Counting the bound states of the well r²e^(−r) + 12e^(−3r)

In the continuum in three dimensions, H = −∇² + V(r) (ħ = 1, mass ½), with V(r) = −15(r²e^(−r) + 12e^(−3r)). For E = 0, −2 and −5, limit the number N(ℓ) of levels below E with angular momentum ℓ, and the total Σ(2ℓ + 1)N(ℓ).

Limits and their constants are rounded outwards to the digits shown (lower ones down, upper ones up), before being turned into whole counts. The tables' limits and the percentages come from the printed numbers.

In t = ln r, N(ℓ) counts the levels of −d²/dt² − q below −λ², where λ = ℓ + ½ and q = r²(E − V). At E = 0, q = 15r⁴e^(−r) + 180r²e^(−3r), which peaks at r ≈ 4.0. As q ≤ 70.35 ≤ 8.5², only ℓ ≤ 7 can count (Hardy). Each nodal interval needs its own share of ∫q₊^p dt, where q₊ = max(q, 0) (Bargmann for p = 1, otherwise Glaser–Martin–Grosse–Thirring):
∫q₊ dt = 110, times 1/2, gives N ≤ 55.00/λ
∫q₊² dt = 303225/64 ≈ 4737.9, times 3/16, gives N ≤ 888.4/λ³
∫q₊⁴ dt ≈ 1.5657×10⁷, times 945/8192, gives N ≤ 1807000/λ⁷
∫√q₊ dt ≈ 21.803, times 2/π, gives N ≤ 13.89, as V is monotonic (Calogero–Cohn)
Solvable wells in t, with y ∝ r^b, give both limits. Morse's c + A(2y − y²) has ⌈(√A − √(λ² − c))/|b| − ½⌉ levels. Pöschl and Teller's c + Ay/(1 + y)² has ⌈(√(A + b²/4) − 2√(λ² − c))/b − ½⌉ levels. A negative count means none. Interval arithmetic proves:
(a) Aimed at ℓ = 5, y = √(r/4) allows q ≥ −343.31 + 410(2y − y²), so N ≥ ⌈39.996 − 2√(λ² + 343.31)⌉.
(b) Aimed at ℓ = 0, y = r/4.7 allows q ≥ −0.48 + 38(2y − y²), so N ≥ ⌈5.664 − √(λ² + 0.48)⌉.
(c) Aimed at ℓ = 5, y = (r/3.8)⁴ allows q ≤ 17.24 + 260y/(1 + y)², so N ≤ ⌈3.563 − √(λ² − 17.24)/2⌉ for λ² > 17.24.
(d) Aimed at ℓ = 0, y = (r/3.4)^(3/2) allows q ≤ 288y/(1 + y)², so N ≤ ⌈10.825 − 4λ/3⌉.
The table has the three integral limits that depend on λ, which are to be rounded down, and the lettered ones, which are to be rounded up. Then come the range that all the limits prove, Calogero and Cohn's included, and the true N from a validated node count.
ℓ | p=1 | p=2 | p=4 | (a) | (b) | (c) | (d) | proved | N
0 | 110 | 7110 | 232000000 | 2.92 | 4.80 | none | 10.16 | 5–11 | 7
1 | 36.7 | 264 | 106000 | 2.81 | 4.01 | none | 8.83 | 5–9 | 6
2 | 22.0 | 56.9 | 2970 | 2.60 | 3.06 | none | 7.50 | 4–8 | 5
3 | 15.8 | 20.8 | 281 | 2.28 | 2.09 | none | 6.16 | 3–7 | 4
4 | 12.3 | 9.75 | 48.4 | 1.86 | 1.11 | 2.70 | 4.83 | 2–3 | 3
5 | 10.0 | 5.34 | 11.9 | 1.34 | 0.12 | 1.76 | 3.50 | 2 | 2
6 | 8.47 | 3.24 | 3.69 | 0.72 | −0.88 | 1.07 | 2.16 | 1–2 | 1
7 | 7.34 | 2.11 | 1.36 | 0.01 | −1.87 | 0.45 | 0.83 | 1 | 1
The total, 155, is bracketed by 5 + 15 + 20 + 21 + 18 + 22 + 13 + 15 = 129 and 11 + 27 + 40 + 49 + 27 + 22 + 26 + 15 = 217. For ℓ ≤ 7, Bargmann alone allows 860, and all the integrals 398. Numerically, as λ rises from ½, N drops at λ ≈ 0.7421, 1.8605, 2.8067, 3.5709, 4.8109, 6.2601 and 7.7025. These have Σλ ≈ 27.7537 and Σλ³ ≈ 888.143, which are 50% and 99.97% of their Lieb–Thirring limits, 55.00 and 888.4.

At E = −2, q = −2r² + 15r⁴e^(−r) + 180r²e^(−3r), which peaks at r ≈ 3.3 and vanishes at 5.38. As q ≤ 43.94 ≤ 7.5², only ℓ ≤ 6 can count. The integrals are about 61.645, 1573.4, 1919000 and 15.496, so N ≤ 30.83/λ, 295.1/λ³, 221400/λ⁷ and 9.87.
(a) Aimed at ℓ = 4, y = r/3.3 allows q ≥ −76.74 + 120(2y − y²), so N ≥ ⌈10.454 − √(λ² + 76.74)⌉.
(b) Aimed at ℓ = 0, y = (r/2.9)^(5/4) allows q ≥ −0.03 + 24(2y − y²), so N ≥ ⌈3.419 − 4√(λ² + 0.03)/5⌉.
(c) Aimed at ℓ = 4, y = (r/3.2)⁴ allows q ≤ 11.8 + 132y/(1 + y)², so N ≤ ⌈2.416 − √(λ² − 11.8)/2⌉ for λ² > 11.8.
(d) Aimed at ℓ = 0, y = r/5.8 allows q ≤ 0.03 + 65(2y − y²), so N ≤ ⌈7.563 − √(λ² − 0.03)⌉.
ℓ | p=1 | p=2 | p=4 | (a) | (b) | (c) | (d) | proved | N
0 | 61.7 | 2370 | 28400000 | 1.67 | 2.99 | none | 7.10 | 3–8 | 5
1 | 20.6 | 87.5 | 13000 | 1.56 | 2.21 | none | 6.08 | 3–7 | 4
2 | 12.4 | 18.9 | 363 | 1.34 | 1.41 | none | 5.07 | 2–6 | 3
3 | 8.81 | 6.89 | 34.5 | 1.02 | 0.61 | 2.09 | 4.07 | 2–3 | 2
4 | 6.86 | 3.24 | 5.93 | 0.60 | −0.19 | 0.97 | 3.07 | 1 | 1
5 | 5.61 | 1.78 | 1.46 | 0.11 | −0.99 | 0.27 | 2.07 | 1 | 1
6 | 4.75 | 1.08 | 0.46 | −0.46 | −1.79 | −0.34 | 1.07 | 0 | 0
The total, 66, is bracketed by 3 + 9 + 10 + 14 + 9 + 11 = 56 and 8 + 21 + 30 + 21 + 9 + 11 = 100.

At E = −5, q = 5r²(−1 + 3r²e^(−r) + 36e^(−3r)), which peaks at r ≈ 2.6 and vanishes at 3.73. As q ≤ 17.62 ≤ 4.5², only ℓ ≤ 3 can count. The integrals are about 31.303, 328.53, 53763 and 11.323, so N ≤ 15.66/λ, 61.60/λ³, 6202/λ⁷ and 7.21.
(a) Aimed at ℓ = 2, y = (r/2.6)² allows q ≥ 17(2y − y²), so N ≥ ⌈1.561 − λ/2⌉.
(b) Aimed at ℓ = 0, y = r/1.2 allows q ≥ −0.46 + 9.7(2y − y²), so N ≥ ⌈2.614 − √(λ² + 0.46)⌉.
(c) Aimed at ℓ = 2, y = r/2.1 allows q ≤ 2.33 + 17(2y − y²), so N ≤ ⌈3.624 − √(λ² − 2.33)⌉ for λ² > 2.33.
(d) Aimed at ℓ = 0, y = r/2.4 allows q ≤ 27(2y − y²), so N ≤ ⌈4.697 − λ⌉.
ℓ | p=1 | p=2 | p=4 | (a) | (b) | (c) | (d) | proved | N
0 | 31.4 | 493 | 794000 | 1.31 | 1.77 | none | 4.20 | 2–5 | 3
1 | 10.5 | 18.3 | 363 | 0.81 | 0.96 | none | 3.20 | 1–4 | 3
2 | 6.27 | 3.95 | 10.2 | 0.31 | 0.02 | 1.65 | 2.20 | 1–2 | 2
3 | 4.48 | 1.44 | 0.97 | −0.19 | −0.96 | 0.48 | 1.20 | 0 | 0
The total, 22, is bracketed by 2 + 3 + 5 = 10 and 5 + 12 + 10 = 27.